Lower bounds from smaller clusters, for charges (−2, +3, +2, −2) of masses (3, 1.5, 1.5, 1)

Four point charges move in continuous three-dimensional space, with H = Σ pᵢ²/2mᵢ + Σᵢ<ⱼ qᵢqⱼ/rᵢⱼ and ħ = 1. Particles 1 to 4 have charges −2, +3, +2, −2 and masses 3, 1.5, 1.5, 1. E is the bottom of the spectrum, at zero total momentum. Labels such as 12 name groups of particles. Bound E by splitting H.

Bounds are rounded outwards (lower ones down, upper ones up). Gaps, and percentages of them, come from the printed numbers.

If H is split into pieces, E is at least the sum of their ground energies. An attraction −g/r with kinetic energy νk²/2, where the momentum k is conjugate to the separation, has the ground energy −g²/(2ν). An isolated pair has ν = 1/mᵢ + 1/mⱼ:
attracting pairs | g | ν | energy alone
12 | 6 | 1 | −18
13 | 4 | 1 | −8
24 | 6 | 5/3 | −10.8
34 | 4 | 5/3 | −4.8

Drop the repulsions (14, 23) and divide each particle's kinetic energy equally among its attractions. Rounded down, the pairs get ν₁₂ = ν₁₃ = 0.5; ν₂₄ = ν₃₄ = 5/6, so E ≥ −½[36/0.5 + 16/0.5 + 36/(5/6) + 16/(5/6)] = −83.200. Better, particle 1 gives 0.68 to 12 and 0.32 to 13; 2 gives 0.86 to 12 and 0.14 to 24; 3 gives 0.64 to 13 and 0.36 to 34; 4 gives 0.71 to 24 and 0.29 to 34. Then ν₁₂ = 0.8; ν₁₃ = 8/15; ν₂₄ = 0.8033; ν₃₄ = 0.53, and E ≥ −½[36/0.8 + 16/(8/15) + 36/0.8033 + 16/0.53] ≥ −75.002.

At zero total momentum p₁ can be eliminated, and any combination Σcₙpₙ with cⱼ − cᵢ = 1 (and c₁ = 0) is conjugate to the separation of i and j. A semidefinite program picks
k₁₂ = p₂ + 0.3p₃ + 0.52p₄, ν₁₂ = 0.883
k₁₃ = 0.2p₂ + p₃ + 0.38p₄, ν₁₃ = 0.733
k₂₄ = −0.25p₂ + 0.15p₃ + 0.75p₄, ν₂₄ = 1.217
k₃₄ = 0.09p₂ − 0.42p₃ + 0.58p₄, ν₃₄ = 0.897
To three decimals, Σνk² is 0.996p₂² + 0.998p₃² + 1.331p₄² + 0.664p₂·p₃ + 0.667p₂·p₄ + 0.669p₃·p₄, and twice the kinetic energy is p₂² + p₃² + 1.333p₄² + 0.667p₂·p₃ + 0.667p₂·p₄ + 0.667p₃·p₄. Unrounded, the latter minus the former is positive semidefinite. So E ≥ −½[36/0.883 + 16/0.733 + 36/1.217 + 16/0.897] ≥ −55.009.

A triple can also keep part of a repulsion. Each takes a positive part of the kinetic form, which fixes its three ν (rounded here, with their shares of the isolated values; the rest of each is spent in triples that lack that pair). Its energy is at least inf (hφ)/φ for its Hamiltonian h and any φ > 0 (Barta). Here log φ is a polynomial of 255 terms in compactified distances, and Bernstein expansions verify the infimum. With optimized shares:
123: potential −3/r₁₂ − 3.96/r₁₃ + 3.78/r₂₃, with ν₁₂ = 0.4803 (48%), ν₁₃ = 0.8124 (81%), ν₂₃ = 0.4205 (32%). Its pair 13 alone would have −9.651, and the triple is above −9.7383.
124: potential −3/r₁₂ − 4.08/r₂₄ + 3.96/r₁₄, with ν₁₂ = 0.5154 (52%), ν₂₄ = 0.9108 (55%), ν₁₄ = 0.1842 (14%). Its pair 24 alone would have −9.138, and the triple is above −9.2209.
134: potential −0.04/r₁₃ − 0.08/r₃₄ + 0.04/r₁₄, with ν₁₃ = 0.01549 (1.5%), ν₃₄ = 0.03043 (1.8%), ν₁₄ = 0.00300 (0.23%). Its pair 34 alone would have −0.1052, and the triple is above −0.1171.
234: potential −1.92/r₂₄ − 3.92/r₃₄ + 2.22/r₂₃, with ν₂₄ = 0.6803 (41%), ν₃₄ = 1.4156 (85%), ν₂₃ = 0.1830 (14%). Its pair 34 alone would have −5.428, and the triple is above −5.4944.
So E ≥ −9.7383 − 9.2209 − 0.1171 − 5.4944 ≥ −24.571.

From above, 200 correlated Gaussians give E ≤ −22.909, in ball arithmetic. Relative to that energy:
pieces | E ≥ | gap | seconds
pairs, equal shares | −83.200 | 263% | –
pairs, tuned shares | −75.002 | 227% | –
pairs, mixed momenta | −55.009 | 140% | 0.03
triples | −24.571 | 7.3% | 100
Thus −24.571 ≤ E ≤ −22.909, from the row for triples. Triples close 95% of the gap that pairs leave.

The rest is uncertified. The triples' own trial energies add up to −24.384, so up to about 11% of their gap comes from bounding them, and the rest from the splitting. With the repulsions dropped, the best triples would give about −53.5. In the Gaussian state the repulsion is 5.24 (14) and 6.48 (23), or 37% of the pairs' gap of 32.100. Each triple's mean in that state exceeds its bound. The last column is the loss, relative to |E|, of the best splitting without that triple and its copies.
triple | mean | excess, over all copies | loss without it
123 | −9.1082 | 0.6301 | 29%
124 | −8.6226 | 0.5983 | 34%
134 | −0.0921 | 0.0250 | under 0.5%
234 | −5.0869 | 0.4075 | 18%

The relaxations' optimal ⟨1/r⟩, beside the Gaussian state's:
pairs | coupling | pairs' optimum | triples' optimum | Gaussians
12 | −6 | 6.80 | 5.0 | 5.79
13 | −4 | 5.46 | 2.5 | 1.21
14 | +4 | dropped | 1.6 | 1.31
23 | +6 | dropped | 1.5 | 1.08
24 | −6 | 4.93 | 2.4 | 1.49
34 | −4 | 4.46 | 2.4 | 2.25